The mixture A₃B₂C₂ in a one-dimensional trap, with Gaussian forces

Three bosons A of mass 2, two bosons B of mass 2 and two bosons C of mass 3 move in ℝ, each with p²/2m + ½mx² (ħ = ω = 1). A pair at distance r has V = 0.5 exp(−r²/2.25) for AA, V = −1.5 exp(−r²/2.25) for AB, V = −2 exp(−r²/2.25) for AC, V = exp(−r²/2.25) for BB, V = −2 exp(−r²/2.25) for BC and V = 0.5 exp(−r²/2.25) for CC. E is the ground-state energy.

Bounds, including those on the pairs' levels, are rounded outwards (lower ones down, upper ones up). The gap and percentages come from the printed numbers.

The total mass is 6 + 4 + 6 = 16. Post's identity makes H − 1/2 a sum of pair terms ½wp² + ½kr² + V, with k = mm′/16 and w = (m + m′)²/(16mm′). Bazley's projection certifies their levels.
pair | number | k | w | √(wk) | first order | level ≥
AA | 3 | 1/4 | 1/4 | 0.2500 | 0.1250 + 0.4160 | 0.5159
AB | 6 | 1/4 | 1/4 | 0.2500 | 0.1250 − 1.2481 | −1.2026
AC | 6 | 3/8 | 25/96 | 0.3125 | 0.1563 − 1.7085 | −1.6432
BB | 1 | 1/4 | 1/4 | 0.2500 | 0.1250 + 0.8321 | 0.8038
BC | 4 | 3/8 | 25/96 | 0.3125 | 0.1563 − 1.7085 | −1.6432
CC | 1 | 9/16 | 1/4 | 0.3750 | 0.1875 + 0.4392 | 0.6181
So E ≥ 0.5 + 3 × 0.5159 − 6 × 1.2026 − 6 × 1.6432 + 0.8038 − 4 × 1.6432 + 0.6181 = −20.1780.

The internal kinetic energy of A₃, B₂ and C₂ can be reshared, since any normalized mix of pᵢ − P/N, pⱼ − P′/N′ and two species' relative momentum is conjugate to r, with P and P′ their total momenta. A share s from N bosons of total mass M gives like pairs w = 4s/M, and n unlike pairs √w = Σ√(s(N − 1)²/Mn) + √((M + M′)²/16MM′n). A gives 0.032 (was 3/8) to AA, 0.402 (was 1/4) to AB and 0.566 (was 3/8) to AC; B gives 0.461 (was 3/8) to AB, 0.101 (was 1/4) to BB and 0.438 (was 3/8) to BC; C gives 0.569 (was 3/8) to AC, 0.385 (was 1/4) to BC and 0.046 (was 3/8) to CC (0.98 s to optimize).
pair | w, rounded down | √(wk) | first order | level ≥
AA | 0.032 × 2/3 ≥ 0.021333 | 0.07303 | 0.0365 + 0.4704 | 0.4743
AB | [√(0.402 × 1/9) + √(0.461 × 1/24) + √(25/576)]² ≥ 0.31166 | 0.2791 | 0.1396 − 1.2263 | −1.1701
AC | [√(0.566 × 1/9) + √(0.569 × 1/36) + √(1/24)]² ≥ 0.33712 | 0.3556 | 0.1778 − 1.6775 | −1.5967
BB | 0.101 × 1 ≥ 0.10100 | 0.1589 | 0.0795 + 0.8830 | 0.7555
BC | [√(0.438 × 1/16) + √(0.385 × 1/24) + √(25/384)]² ≥ 0.29949 | 0.3351 | 0.1676 − 1.6920 | −1.6187
CC | 0.046 × 2/3 ≥ 0.030666 | 0.1313 | 0.0657 + 0.4759 | 0.5359
Now E ≥ 0.5 + 3 × 0.4743 − 6 × 1.1701 − 6 × 1.5967 + 0.7555 − 4 × 1.6187 + 0.5359 = −19.8613.

From above take exp(−½Σar²), with a = 0.22 for AA, 0.55 for AB, 0.81 for AC, 0.15 for BB, 0.81 for BC and 0.6 for CC. A pair has ⟨r²⟩ = (1/2)R and ⟨exp(−r²/2.25)⟩ = (1 + R/2.25)^(−1/2), where R is its resistance in a network of conductances a. Modes within A have stiffness 3 × 0.22 + 2 × 0.55 + 2 × 0.81 = 3.38, within B have stiffness 3 × 0.55 + 2 × 0.15 + 2 × 0.81 = 3.57 and within C have stiffness 3 × 0.81 + 2 × 0.81 + 2 × 0.6 = 5.25. Energies are rounded up.
pair | R | (1/4)a(1/m + 1/m′) | (1/4)kR | ⟨V⟩ | all such pairs
AA | 2/3.38 ≈ 0.5917 | 0.0550 | 0.0370 | 0.4450 | 1.6110
AB | (2/3)/3.38 + (1/2)/3.57 + 1/5.244 ≈ 0.5280 | 0.1375 | 0.0330 | −1.3499 | −7.0764
AC | (2/3)/3.38 + (1/2)/5.25 + 1/6.495 ≈ 0.4464 | 0.1688 | 0.0419 | −1.8269 | −9.6972
BB | 2/3.57 ≈ 0.5602 | 0.0375 | 0.0351 | 0.8948 | 0.9674
BC | (1/2)/3.57 + (1/2)/5.25 + 1/5.205 ≈ 0.4274 | 0.1688 | 0.0401 | −1.8334 | −6.4980
CC | 2/5.25 ≈ 0.3810 | 0.1000 | 0.0536 | 0.4624 | 0.6160
With the centre of mass, E ≤ −19.5772.

So −19.8613 ≤ E ≤ −19.5772. The gap 0.2841 is 0.98% of the trial state's Σ|⟨V⟩| = 29.1, and resharing closed 53% of Post's. Gaussians of the unrounded widths overshoot the reshared levels by totals of 0.0501 for AA, 0.0046 for AB, 0.0029 for AC, 0.2195 for BB, 0.0023 for BC and 0.0002 for CC, leaving 0.0045 for the trial state's extra kinetic energy and rounding. Attraction wins, as E is below the free 3.5. Without the trap this state has internal energy −20.886 or less, so some of the atoms bind by themselves.

Changing only AB gives:
V for AB | A's share to AB | Post | reshared | upper
1.5 exp(−r²/2.25) | 0.245 | −7.170 | −6.880 | −3.995
−0.75 exp(−r²/2.25) | 0.284 | −16.113 | −15.823 | −15.553
−3 exp(−r²/2.25) | 0.554 | −28.515 | −28.082 | −27.755